Choosing N-representability conditions beyond P, Q and G: the valence electrons of BSi⁻ at 2.65 Å

BSi⁻, with its nuclei 2.65 Å apart along z. We keep 8 electrons in 8 localized RHF/cc-pVTZ orbitals, and freeze the other 12. Filled in the mean field: 1 = s(B), 2 = s(Si), 3 = πx(B–Si), 4 = πy(B–Si). Empty: 5 = πx*(B–Si), 6 = πy*(B–Si), 7 = pz(B), 8 = pz(Si).

H = Σ h_pq E_pq + ½ Σ (pq|rs)(E_pq E_rs − δ_qr E_ps), where E_pq = a_p†a_q + b_p†b_q, and a and b annihilate up and down electrons. Our bounds are for this finite model, defined by these rounded integrals, with h_pq = h_qp, (pq|rs) = (qp|rs) = (rs|pq) and all others zero. Repulsion integrals under 10 were replaced by their mean field. All energies are in millihartree.
h11 = −2135, h22 = −2169, h33 = −1776, h44 = −1776, h55 = −1850, h66 = −1850, h77 = −1951, h88 = −1875, h12 = −54, h17 = −184, h18 = −3, h27 = −20, h28 = 180, h35 = −42, h46 = −42, h78 = 108
(11|11) = 450, (11|22) = 194, (11|33) = 255, (11|44) = 255, (11|55) = 364, (11|66) = 364, (11|77) = 457, (11|88) = 219, (22|22) = 399, (22|33) = 285, (22|44) = 285, (22|55) = 250, (22|66) = 250, (22|77) = 207, (22|88) = 374, (33|33) = 267, (33|44) = 245, (33|55) = 271, (33|66) = 252, (33|77) = 258, (33|88) = 276, (44|44) = 267, (44|55) = 252, (44|66) = 271, (44|77) = 258, (44|88) = 276, (55|55) = 345, (55|66) = 315, (55|77) = 362, (55|88) = 254, (66|66) = 345, (66|77) = 362, (66|88) = 254, (77|77) = 499, (77|88) = 232, (88|88) = 381
(13|13) = 27, (14|14) = 27, (15|15) = 63, (16|16) = 63, (17|17) = 95, (18|18) = 18, (23|23) = 45, (24|24) = 45, (25|25) = 28, (26|26) = 28, (27|27) = 11, (28|28) = 80, (34|34) = 11, (35|35) = 88, (38|38) = 15, (46|46) = 88, (48|48) = 15, (56|56) = 15, (57|57) = 18, (58|58) = 11, (67|67) = 18, (68|68) = 11
(11|18) = 49, (11|27) = 34, (11|28) = −43, (11|35) = 108, (11|46) = 108, (22|17) = 36, (22|18) = −30, (22|27) = −33, (22|35) = −78, (22|46) = −78, (33|17) = 28, (33|28) = −24, (33|35) = −12, (44|17) = 28, (44|28) = −24, (44|46) = −12, (55|17) = 14, (55|18) = 28, (55|27) = 11, (55|28) = −26, (55|35) = 55, (55|46) = 48, (66|17) = 14, (66|18) = 28, (66|27) = 11, (66|28) = −26, (66|35) = 48, (66|46) = 55, (77|17) = 14, (77|18) = 47, (77|27) = 37, (77|28) = −47, (77|35) = 101, (77|46) = 101, (77|78) = 13, (88|17) = 42, (88|18) = −28, (88|27) = −22, (88|28) = −10, (88|35) = −54, (88|46) = −54
(12|17) = 15, (12|28) = −15, (13|15) = 40, (13|58) = 12, (14|16) = 40, (14|68) = 12, (15|58) = 15, (16|68) = 15, (17|28) = −12, (17|78) = 14, (18|35) = 32, (18|46) = 32, (23|25) = −35, (23|57) = 10, (24|26) = −35, (24|67) = 10, (27|35) = 26, (27|46) = 26, (28|35) = −15, (28|46) = −15, (35|46) = 72, (37|57) = 10, (47|67) = 10

How cheaply can we bound the energy E of the lowest singlet to within 5? The variational 2-RDM (two-electron reduced density matrix) lower bound, or bootstrap, is a semidefinite program. Its unknowns are the one- and two-body moments (expectation values), and it minimizes ⟨H⟩ under conditions that the true state meets. The moments that it finds, the minimizer, need not be those of any state. They can be taken real, and averaged over spin rotations and the changes of orbitals' signs that leave H unchanged. We start with the sum rules ⟨N⟩ = 8, ⟨E_pq N⟩ = 8⟨E_pq⟩ and ⟨S²⟩ = 0, and with ⟨O†O⟩ ≥ 0 for every O that removes two electrons (the P condition), adds two (Q) or moves one (G). At each step we try further conditions, going on to larger ones, up to a limit, if none gains much. We shortlist them by their results, and from that list keep the cheapest that meets the target, or else the cheapest that gains at least half as much as the best.

For orbital 1, say, α1 = a1†a1, β1 = b1†b1, α1′ = 1 − α1, n1 = E11, m1 = 2 − n1, q1 = n1 − 1, S1 is its spin, and z1, s1 and d1 project on zero, single and double occupation. A configuration lists the number of electrons in each orbital. The upper bound comes from a trial state, here the lowest singlet eigenvector, at −8726.70. Its main configurations, with their weights rounded down, are 22110011 53.7%, 22110002 18.2%, 22110020 13.3%, 22011011 1.5%, 22100111 1.5%, 22011020 1.5%. Numbers are computed in floating point unless they are called proved. Proved bounds are rounded outwards. Unproved energies and gains can be off by 1 in their last digit, as we round them so that they add up. Working uses the printed numbers, an expectation value given without working uses the unrounded moments, and a 0 may be a small number rounded.

Step 1. P, Q and G give −8791.82, which leaves a gap of 65.12. We show a few of the moments, rounded, in units of 10⁻³. We mostly pick ones that differ a lot from the trial state's, or that a test below depends on.
moment | meaning | trial state | minimizer
s3 | πx(B–Si) singly occupied | 940 | 324
z1 | s(B) empty | 40 | 93
m1n6 | holes in s(B) times electrons in πy*(B–Si) | 71 | 285
S1·S7 | spin correlation of s(B) and pz(B) | −4 | 41
S1·S8 | spin correlation of s(B) and pz(Si) | −3 | −43
S3·S4 | spin correlation of πx(B–Si) and πy(B–Si) | −670 | 35
E63E54 | electrons from πx(B–Si) to πy*(B–Si) and from πy(B–Si) to πx*(B–Si) | −74 | 264
Against the trial state, the minimizer changes the terms of H that move no electrons by +26.8. Among the others, it saves most on moving two electrons from πx(B–Si) and πy(B–Si) to πx*(B–Si) and πy*(B–Si) (−43.5), then a pair from πx(B–Si) to πx*(B–Si) (−23.5), then a pair from πy(B–Si) to πy*(B–Si) (−23.5).

Erdahl's T1 condition is ⟨O†O + OO†⟩ ≥ 0 for any sum O of products of three annihilators. The three-body terms cancel. T2 is like T1, but for products of a creator followed by two annihilators. The negative eigenvalues of the whole T1 matrix, over spin orbitals, add up to −2953 in those units, with most weight on products of the orbitals 345 (5%), 346 (5%), 156 (5%) and 158 (4%). Those of T2 add up to −12845, led by 5†35 (2%), 6†46 (2%), 1†34 (2%) and 5†46 (2%).

To find the numbered tests, we scan thousands of simple inequalities at the minimizer, and pick a few that it breaks, favouring short ones with a large estimated gain. For contrast, we sometimes add one that it meets.

(1) The spin of pz(B) can couple to s(B) only while that holds one electron, and S1·S7 is −¾ in a singlet and ¼ in a triplet. So S1·S7 ≤ ¼ s1.
⟨¼ s1 − S1·S7⟩ = ¼(64) − 41 = −25, which is impossible. The trial state gives 6.6. Mixing in 25/31.6 ≈ 79% of the trial state would repair it, so alone it can close at most that much of the gap.

(2) The spin of s(B) can't pair fully with πx(B–Si), πy(B–Si) and pz(Si) at once. They have spin j ≤ 3/2, and its product with a spin ½ is at least −(j + 1)/2. So S1·(S3 + S4 + S8) ≥ −(5/4) s1.
⟨(5/4) s1 + S1·S3 + S1·S4 + S1·S8⟩ = (5/4)(64) + (−35) + (−35) + (−43) = −33, which is impossible. The trial state gives 9.7. So alone it can close at most 33/42.7 ≈ 77% of the gap.

(3) This tests the spins and occupations of s(B), πy*(B–Si) and pz(B) with the T1 operators u = a1a6b7 and v = b1a6a7, writing (u,v) for ⟨u†v + vu†⟩.
(u,u) = ⟨α1α6β7 + α1′α6′β7′⟩ = ⟨α1′ − α1′α6 − α1′β7 + α6β7⟩ = 125 − 66 − 81 + 36 = 14
(v,v) = ⟨β1α6α7 + β1′α6′α7′⟩ = ⟨β1′ − β1′α6 − β1′α7 + α6α7⟩ = 125 − 76 − 81 + 41 = 9
(u,v) = ⟨−a1†b7†b1a7⟩ = 28
For O = u − v, (O,O) = 14 + 9 − 2(28) = −33, which is impossible. The trial state gives 62.

T2′ extends T2 by letting each of its two squares add its own single annihilators, on any of the same orbitals, to O. Braces limit O to some orbitals. Three sets in braces give the orbitals for each of O's three factors. Doublet or quartet limits O to that spin. We can ask that a few orbitals have a positive reduced density matrix, with only the electron numbers and spins that the other orbitals can complete. Its higher moments are new unknowns, shared with any other condition on those orbitals.
A condition's cost is its number of Lagrange multipliers: one for an equation or inequality, and r(r + 1)/2 for each spin block with r rows, which makes 6304 for P, Q and G. Its least eigenvalue is that of its matrix at the current minimizer, in the moments' units, with a row for each distinct product of operators. Its gain is the rise in the bound when we add it and solve again. A density matrix has a row for each allowed state. Higher moments are chosen to make the least eigenvalue as large as possible, even where kept conditions share them.
To search for good orbitals for a type of condition, we estimate the gains of many choices, solve with up to three of the most promising, and list the best. Other candidates may just take the orbitals of a numbered test. In all we solve with 22 conditions, and list 12. From a long list like this one we also drop some at random, but never the best of all.
condition | cost | least eigenvalue | gain
(2) alone | 1 | – | 1.17
(1) alone | 1 | – | 2.53
(3) with any coefficients | 3 | −16 | 0.30
density matrix of {1,7} | 15 | −14 | 3.07
density matrix of {1,6,7} | 105 | −3.5 | 3.93
density matrix of {1,7,8} | 105 | −4.6 | 6.42
doublet T2 on {5,6}†{3,6}{4,5} | 136 | −45 | 1.55
T1 on {1,2,7,8} | 220 | −39 | 3.05
T2 on {1,7,8} | 423 | −52 | 4.79
density matrix of {1,2,7,8} | 945 | −1.2 | 14.56
T2′ on {1,6,8}†{7,8}{1,6,7} | 981 | −48 | 3.76
T2 on {3,4,5,6}†{5,6}{3,4,6} | 1200 | −64 | 5.86
We keep the density matrix of {1,2,7,8}, and the gap falls to 50.56.

Step 2.
moment | meaning | trial state | minimizer
d5 | πx*(B–Si) doubly occupied | 16 | 69
s3 | πx(B–Si) singly occupied | 940 | 362
S3·S4 | spin correlation of πx(B–Si) and πy(B–Si) | −670 | 47
S5·S6 | spin correlation of πx*(B–Si) and πy*(B–Si) | −11 | 38
E63E54 | electrons from πx(B–Si) to πy*(B–Si) and from πy(B–Si) to πx*(B–Si) | −74 | 271

The negative eigenvalues of T1 add up to −1738, led by 156 (7%), 345 (6%), 346 (6%) and 158 (5%). Those of T2 add up to −7586, led by 5†35 (3%), 6†46 (3%), 1†34 (3%) and 5†46 (3%).

(4) W = S3·S5 − 3 S5·S6 vanishes unless πx*(B–Si) has an unpaired electron. If only orbital 3 has one too, W ≥ −¾, and if only 6 has, W ≥ −¾. If both have, W is −½ in the quartet and ½ ± ½√13 in the doublets. So, rounding down, W ≥ −(11/8) s5.
⟨(11/8) s5 + S3·S5 − 3 S5·S6⟩ = (11/8)(67) + (−44) − 3(38) ≈ −66, which is impossible. The trial state gives 115. So alone it can close at most 66/181 ≈ 36% of the gap.

(5) This tests the amplitude for moving an electron from πx(B–Si) to πx*(B–Si) with the T2 operators u = b5†a3a5, v = b6†a3a6 and w = b3†a3a5.
(u,u) = ⟨α3α5β5′ + α3′α5′β5⟩ = ⟨β5 + α3α5 − α3β5 − α5β5⟩ = 103 + 6 − 35 − 69 = 5
(v,v) = ⟨α3α6β6′ + α3′α6′β6⟩ = ⟨β6 + α3α6 − α3β6 − α6β6⟩ = 103 + 38 − 66 − 69 = 6
(w,w) = ⟨α3β3′α5 + α3′β3α5′⟩ = ⟨β3 − α3β3 + α3α5 − β3α5⟩ = 605 − 424 + 6 − 35 = 152
(u,v) = ⟨−a5†b6†b5a6⟩ = 26
(u,w) = ⟨b5†b3 − b5†b3α3 − b5†b3α5⟩ = 2 − 82 − (−17) = −63
(v,w) = ⟨−a5†b6†b3a6⟩ = 7
For O = 3u − 2v + w, (O,O) = 9(5) + 4(6) + 152 − 12(26) + 6(−63) − 4(7) = −497, which is impossible. The trial state gives 455.

We solve with 25 conditions, and list 12.
condition | cost | least eigenvalue | gain
(4) alone | 1 | – | 0.28
T2 on {5,6} | 39 | −27 | 0.35
T2 on {3,5,6}†{3}{5,6} | 99 | −36 | 1.12
(5) for every choice of orbitals | 336 | – | 1.96
T1 on {1,3,4,5,6} | 875 | −44 | 3.12
doublet T2 on {4,5,6}†{3,4,5,6}{3,4,5,6} | 1176 | −68 | 3.32
quartet T2 on {3,4,5,6,8} | 1275 | −54 | 6.75
T2′ on {3,4,5,6}†{3,5,6}{4,5,6} | 2380 | −78 | 6.63
T2′ on {3,4,5,6} | 2928 | −80 | 7.44
T2 on {3,4,5,6}†{3,5,6}{1,4,5,6} | 3906 | −72 | 6.48
quartet T2 on {1,3,4,5,6,8} | 4095 | −55 | 10.39
T1 on {1,3,4,5,6,7,8} | 6958 | −56 | 10.67
We keep quartet T2 on {3,4,5,6,8}, and the gap falls to 43.81.

Step 3.
moment | meaning | trial state | minimizer
s3 | πx(B–Si) singly occupied | 940 | 351
s4 | πy(B–Si) singly occupied | 940 | 351
S3·S4 | spin correlation of πx(B–Si) and πy(B–Si) | −670 | 39
E53² | a pair from πx(B–Si) to πx*(B–Si) | 0 | −257
E63E54 | electrons from πx(B–Si) to πy*(B–Si) and from πy(B–Si) to πx*(B–Si) | −74 | 153

The negative eigenvalues of T1 add up to −1177, led by 345 (7%), 346 (7%), 158 (5%) and 168 (5%). Those of T2 add up to −4211, led by 1†34 (3%), 3†16 (2%), 4†15 (2%) and 5†35 (2%).

(6) An orbital that is empty or doubly occupied acts as a spin ½ (Anderson's pseudospin), which adding a pair flips. W = ¼[(n5 − 1)(n7 − 1) + (E57² + E75²)] is a product of the pseudospins of πx*(B–Si) and pz(B). It is ¼ or −¾ if neither is singly occupied, and otherwise 0. So W ≤ ¼(1 − s7).
⟨¼(1 − s7) − W⟩ = ⟨¼ + ¼ q7 − ¼ s7 − ¼ n5q7 − ½ E57²⟩ = 250 + ¼(−333) − ¼(553) − ¼(−77) − ½(21) ≈ 37, so it holds. The trial state gives 101.

The stability condition is ⟨[O†, [H, O]]⟩ ≥ 0 for every combination O of the E_pq, which keeps N and S and so can't lower the energy.
We solve with 12 conditions, and list 10.
condition | cost | least eigenvalue | gain
density matrix of {3,4,5,6} | 945 | −1.0 | 5.25
density matrices of {2,3,5,7} and {3,4,5,6} | 1890 | −1.0 | 6.01
stability condition | 2080 | – | 0.00
doublet T2 on {3,4,5,6} | 2080 | −30 | 1.05
quartet T2 on {1,3,4,5,6,8} | 4095 | −38 | 3.64
T1 on {1,3,4,5,6,7,8} | 6958 | −53 | 5.82
quartet T2 on {1,3,4,5,6,7,8} | 10878 | −61 | 9.20
all of T1 | 15792 | −57 | 8.98
T2′ on {1,3,4,5,6,7,8}†{1,3,4,6}{1,3,4,5,6} | 19138 | −52 | 5.32
T2 on {1,2,3,4,5,6,7,8}†{1,3,4,5,6,7}{1,3,4,5,6,7} | 48876 | −47 | 6.72
We keep the density matrix of {3,4,5,6}, and the gap falls to 38.56.

Step 4.
moment | meaning | trial state | minimizer
s3 | πx(B–Si) singly occupied | 940 | 382
s4 | πy(B–Si) singly occupied | 940 | 382
S3·S4 | spin correlation of πx(B–Si) and πy(B–Si) | −670 | −12
E53² | a pair from πx(B–Si) to πx*(B–Si) | 0 | −218
E63E54 | electrons from πx(B–Si) to πy*(B–Si) and from πy(B–Si) to πx*(B–Si) | −74 | 125
Against the trial state, the minimizer changes the terms of H that move no electrons by +8.2. Among the others, it saves most on moving two electrons from πx(B–Si) and πy(B–Si) to πx*(B–Si) and πy*(B–Si) (−20.2), then a pair from πx(B–Si) to πx*(B–Si) (−19.2), then a pair from πy(B–Si) to πy*(B–Si) (−19.2).

The negative eigenvalues of T2 add up to −2808, led by 1†15 (2%), 1†16 (2%), 1†18 (2%) and 5†35 (2%).

We solve with 6 conditions, and list 5.
condition | cost | least eigenvalue | gain
density matrix of {2,4,6,7} | 945 | −0.22 | 0.76
stability condition | 2080 | – | 0.00
quartet T2 on {1,3,4,5,6,7,8} | 10878 | −39 | 6.51
T2 on {1,2,3,5,7,8}†{1,3,5,7}{1,3,7,8} | 11421 | −24 | 1.38
doublet T2 on {1,3,4,5,6,7,8}†{1,3,4,7,8}{1,3,5,6,7,8} | 47586 | −38 | 6.64
We keep quartet T2 on {1,3,4,5,6,7,8}, and the gap falls to 32.05.

Step 5.
moment | meaning | trial state | minimizer
s3 | πx(B–Si) singly occupied | 940 | 429
s4 | πy(B–Si) singly occupied | 940 | 429
S3·S4 | spin correlation of πx(B–Si) and πy(B–Si) | −670 | −35
E53² | a pair from πx(B–Si) to πx*(B–Si) | 0 | −207
E64² | a pair from πy(B–Si) to πy*(B–Si) | 0 | −207

The negative eigenvalues of T2 add up to −904, led by 2†27 (3%), 2†25 (3%), 2†26 (3%) and 5†35 (2%).

condition | cost | least eigenvalue | gain
stability condition | 2080 | – | 0.00
doublet T2 on {2,4,6,7,8}†{1,2,4,6,7,8}{1,2,4,6,7,8} | 16290 | −10 | 0.84
quartet T2 | 25200 | −12 | 3.29
T2 on {1,2,4,6,7,8} | 27531 | −12 | 1.37
doublet T2 on {1,3,4,5,6,7,8}†{1,3,4,7,8}{1,3,5,6,7,8} | 47586 | −12 | 1.84
We keep quartet T2, and the gap falls to 28.76.

In one more step we solve with 6 conditions, but the one that we would keep narrows the gap by only 5%. We stop without it.

These five additions cost 39243, and fall short of the target. Leaving out each addition in turn would lose 4.08, 0.00, 2.57, 0.00 and 3.29. For comparison, P, Q and G would leave 42.24 with all of T1 at a cost of 15792, or 15.07 with all of T2′ at a cost of 164856.

For the conditions that we kept, the Lagrange multipliers write H as a constant plus terms with nonnegative expectation values (a sum-of-squares certificate, too long to print). Rounding them and the trial state, checking in exact arithmetic and rounding the result outwards proves −8755.47 ≤ E ≤ −8726.70.
Evaluating the certificate in the trial state shows where the remaining gap is, rounded so as to add up: 1.19 in P, 2.30 in Q, 8.49 in G, 1.47 in the density matrix of {1,2,7,8}, 2.83 in the density matrix of {3,4,5,6} and 12.48 in quartet T2. The other conditions have under 0.01 each.